A wire network of four cells at flux 1/6 per square

1 1 ·
1 1 ·
2 3 4

Equal digits mark the unit squares of one cell, and thin wires follow the cells' outlines. With f = 1/6 flux quanta per square, bound the lowest eigenvalue λ of (−i d/ds − a)², where a is the vector potential along a wire and junctions are Kirchhoff. In a superconductor, λ sets the Little–Parks shift of Tc.

Bounds are rounded outwards (lower ones down, upper ones up). Percentages come from the printed bounds.

From the picture's lower left corner, the junctions are at A(0, 1), B(1, 1), C(2, 1), D(1, 0), E(2, 0). A ring of length P whose flux is δ from an integer costs at least (2πδ/P)². Share out each wire's kinetic energy among rings:

cells enclosed | wires | P | flux | level | share | share×level ≥
1 | AB AC BC | 8 | 2/3 | π²/144 | 7/12 | 0.0399
2 | AB AD BD | 4 | 1/6 | π²/144 | 1/4 | 0.0171
3 | BC BD CE DE | 4 | 1/6 | π²/144 | 1/12 | 0.0057
4 | CE CE′ | 4 | 1/6 | π²/144 | 5/12 | 0.0285
2, 3 | AB AD BC CE DE | 6 | 1/3 | π²/81 | 1/12 | 0.0101
3, 4 | BC BD CE′ DE | 6 | 1/3 | π²/81 | 1/6 | 0.0203
2, 3, 4 | AB AD BC CE′ DE | 8 | 1/2 | π²/64 | 1/12 | 0.0128
1, 2, 3, 4 | AC AD CE′ DE | 12 | 7/6 | π²/1296 | 1/3 | 0.0025

No wire's shares may exceed 1 in all, and each wire collects share×level from every ring through it. The phase θ is for later.

wire | cells beside it | ℓ | θ = 2πf∫x dy | share used | cost per probability
AB | 1, 2 | 1 | 0 | 1 | 0.0399 + 0.0171 + 0.0101 + 0.0128 = 0.0799
AC | 1 | 6 | −4π/3 | 11/12 | 0.0399 + 0.0025 = 0.0424
AD | 2 | 2 | 0 | 3/4 | 0.0171 + 0.0101 + 0.0128 + 0.0025 = 0.0425
BC | 1, 3 | 1 | 0 | 1 | 0.0399 + 0.0057 + 0.0101 + 0.0203 + 0.0128 = 0.0888
BD | 2, 3 | 1 | −π/3 | 1/2 | 0.0171 + 0.0057 + 0.0203 = 0.0431
CE | 3, 4 | 1 | −2π/3 | 7/12 | 0.0057 + 0.0285 + 0.0101 = 0.0443
CE′ | 4 | 3 | −π | 1 | 0.0285 + 0.0203 + 0.0128 + 0.0025 = 0.0641
DE | 3 | 1 | 0 | 3/4 | 0.0057 + 0.0101 + 0.0203 + 0.0128 + 0.0025 = 0.0514

The cheapest wire bounds the whole, so λ ≥ 0.0424, set by AC. From above, London's trial state has constant modulus. If its phase winds (1, 0, 0, 0) times around the cells, its loop currents 2πj obey Kirchhoff's equations, with lengths as resistances and winding − flux as the source:

8j₁ − j₂ − j₃ = 1 − 2/3
−j₁ + 4j₂ − j₃ = −1/6
−j₁ − j₂ + 4j₃ − j₄ = −1/6
−j₃ + 4j₄ = −1/6

Thus j ≈ (0.027710, −0.050122, −0.061532, −0.057050), and Σj×(right side) ≈ 0.037354. Times 4π², over the total length 16, this gives λ ≤ 0.09217. The windings (0, 0, 0, 0) give the next-lowest value, 0.2933.

Solving on each wire gives an exact count. The levels below k² number Σ⌊kℓ/π⌋ plus the negative pivots of the Hermitian matrix with diagonal Σ cot kℓ and off-diagonals −Σexp(iθ)/sin kℓ.

Here every kℓ is below π, so only the pivots count.

k | pivots, A to E | count
0.2911 | 4.68, 7.42, 5.76, 4.23, 0.0035 | 0
0.2912 | 4.68, 7.42, 5.75, 4.23, −0.00060 | 1

The count gives 0.084739 ≤ λ ≤ 0.084798. The rings reach 50% of that upper bound, and London's exceeds it by 8.7%.

The three methods at this and other fields:

flux f | rings' bound, best shares | λ | London's bound | windings
1/12 | 0.0397 | 0.0677 to 0.0678 | 0.0734 | (0, 0, 0, 0)
1/6 | 0.0430 | 0.084739 to 0.084798 | 0.0922 | (1, 0, 0, 0)
1/4 | 0.0729 | 0.121 to 0.122 | 0.190 | (1, 0, 0, 0)
1/3 | 0.0609 | 0.162 to 0.163 | 0.333 | (1, 0, 1, 0)
5/12 | 0.0888 | 0.169 to 0.170 | 0.358 | (2, 0, 1, 0)
1/2 | 0.0986 | 0.145 to 0.146 | 0.353 | (2, 0, 1, 0)